Exactly solvable pieces for the SU(4) Heisenberg model on the ruby lattice, J = (1/4, 1)

SU(4) spins, each with four colours, sit on the infinite ruby lattice (3.4.6.4). Its 2D cell has six sites (A1 to A6), and A4(0,1) is A4 shifted by (0,1) cells. Each cell's twelve bonds form two symmetry classes:
class 1, J₁ = 1/4: A1–A3, A1–A6, A2–A4, A2–A5, A3–A6, A4–A5 (making triangles)
class 2, J₂ = 1: A1–A2, A1–A4(0,1), A2–A3(−1,0), A3–A5(0,1), A4–A6(−1,0), A5–A6 (making hexagons)
H = Σ J Pᵢⱼ counts each bond once, and Pᵢⱼ swaps two sites' colours. Bound the ground-state energy per site, e.

Decimal bounds are rounded outwards (lower ones down, upper ones up). Gaps and percentages come from the printed numbers.

Let pₖ be the mean of ⟨P⟩ over class k. The classes have 1 and 1 bonds per site, so e = (1/4)p₁ + p₂. An operator inequality on a small piece, averaged over its symmetry copies, constrains p₁ and p₂ in any state. Minimizing e under such constraints gives a lower bound. A piece's sites are numbered as listed. The sum C of all swaps within a set equals Σ (column − row) over the boxes of its Young diagram, which has at most four rows, and subsets' diagrams combine by the Littlewood–Richardson rule. Diagrams are given by row lengths, in the order of the C terms.

Single bonds allow −1 ≤ p₁, p₂ ≤ 1, so e ≥ −5/4, with the optimum p = (−1, −1).

Stars.
(a) On the four-arm star {A1, A2, A3, A6, A4(0,1)}, P₁₂+P₁₃+P₁₄+P₁₅ = C(1…5) − C(2…5) has minimum −3, at [2,1³] [2,1,1] (C = −5, −2), and next −2, for example at [2,2,1] [2,2] (C = −2, 0). Its bonds 1–3, 1–4 (class 1) and 1–2, 1–5 (class 2) give 2p₁ + 2p₂ ≥ −3, which the last optimum's −4 violates.
By p₂ ≥ −1 and (a), e = (3/4)p₂ + (1/8)(2p₁ + 2p₂) ≥ −3/4 − 3/8 = −9/8, now at p = (−1/2, −1).

Simplices gain nothing, as p = (−1/2, −1) still satisfies the one inequality kept for these pieces: 3p₁ ≥ −3, from equal weights on the triangle {A1, A3, A6}.

Complete multipartite pieces gain nothing, as p = (−1/2, −1) still satisfies the one inequality kept for these pieces: 2p₁ + 2p₂ ≥ −4, from equal weights on the square {A1, A5, A2, A6} (opposite corners first).

Pieces with weighted inner bonds gain nothing, as p = (−1/2, −1) still satisfies all 5 inequalities kept for these pieces, which aren't listed here.

Trial states give upper bounds.
A group of n sites, antisymmetrized in n colours, has P = −1 inside. Between groups of n and m sites with s colours in common, ⟨P⟩ = s/(nm).
Colour {A1, A2, A4(0,1)} with 1,2,3 and {A3, A5(0,1), A6(0,1)} with 1,2,4, and repeat in every cell. Then p₁ = (4 × 2/9 + 2 × 1/3)/6 = 7/27 and p₂ = (4 × (−1) + 2 × 2/9)/6 = −16/27, so e ≤ −19/36 < −0.5277.
Colour {A1, A2, A5, A6} with 1,2,3,4, {A3, A5(0,1), A6(0,1), A4(1,1)} with 1,2,3,4 and {A4, A1(0,−1), A2(0,−1), A3(−1,−1)} with 1,2,3,4, and repeat by (1,0) and (1,−2). Then p₁ = (2 × (−1) + 10 × 1/4)/12 = 1/24 and p₂ = (8 × (−1) + 4 × 1/4)/12 = −7/12, so e ≤ −55/96 < −0.5729.
Random colours have e = 5/16, and the second state gains 85/96 on that.

Each row keeps the pieces above it, except in the last column. Gaps run from the exact fractions above to the −55/96 of the second state, relative to that gain.
pieces added | inequalities kept for these pieces (the strongest for each left side) | e ≥ | gap | e ≥ from these and single bonds
single bonds | 4 | −1.2500 | 76% | −1.2500
stars | 5 | −1.1250 | 62% | −1.1250
simplices | 1 | −1.1250 | 62% | −1.2500
complete multipartite pieces | 1 | −1.1250 | 62% | −1.2500
pieces with weighted inner bonds | 5 | −1.1250 | 62% | −1.2500
Of the inequalities kept in all rows together, nine aren't printed above, as no bound in the table needs them.

So −1.1250 ≤ e ≤ −0.5729. The second state leaves slack 5/12 in p₂ ≥ −1 and 23/12 in (a). Multiplied by 3/4 and 1/8, that is 57% and 43% of the gap of 53/96. With e ≤ −55/96, single bonds and the lettered inequalities force p₂ ≤ −0.322. Separable pairs have p₂ ≥ 0, so there are entangled bonds in class 2.

Varying J₁ alone needs no new inequality. The bound is then a broken line:
J₁ | optimal p | e ≥
0 to 1 | (−1/2, −1) | −1 − (1/2)J₁
1 to 2 | (−1, −1/2) | −1/2 − J₁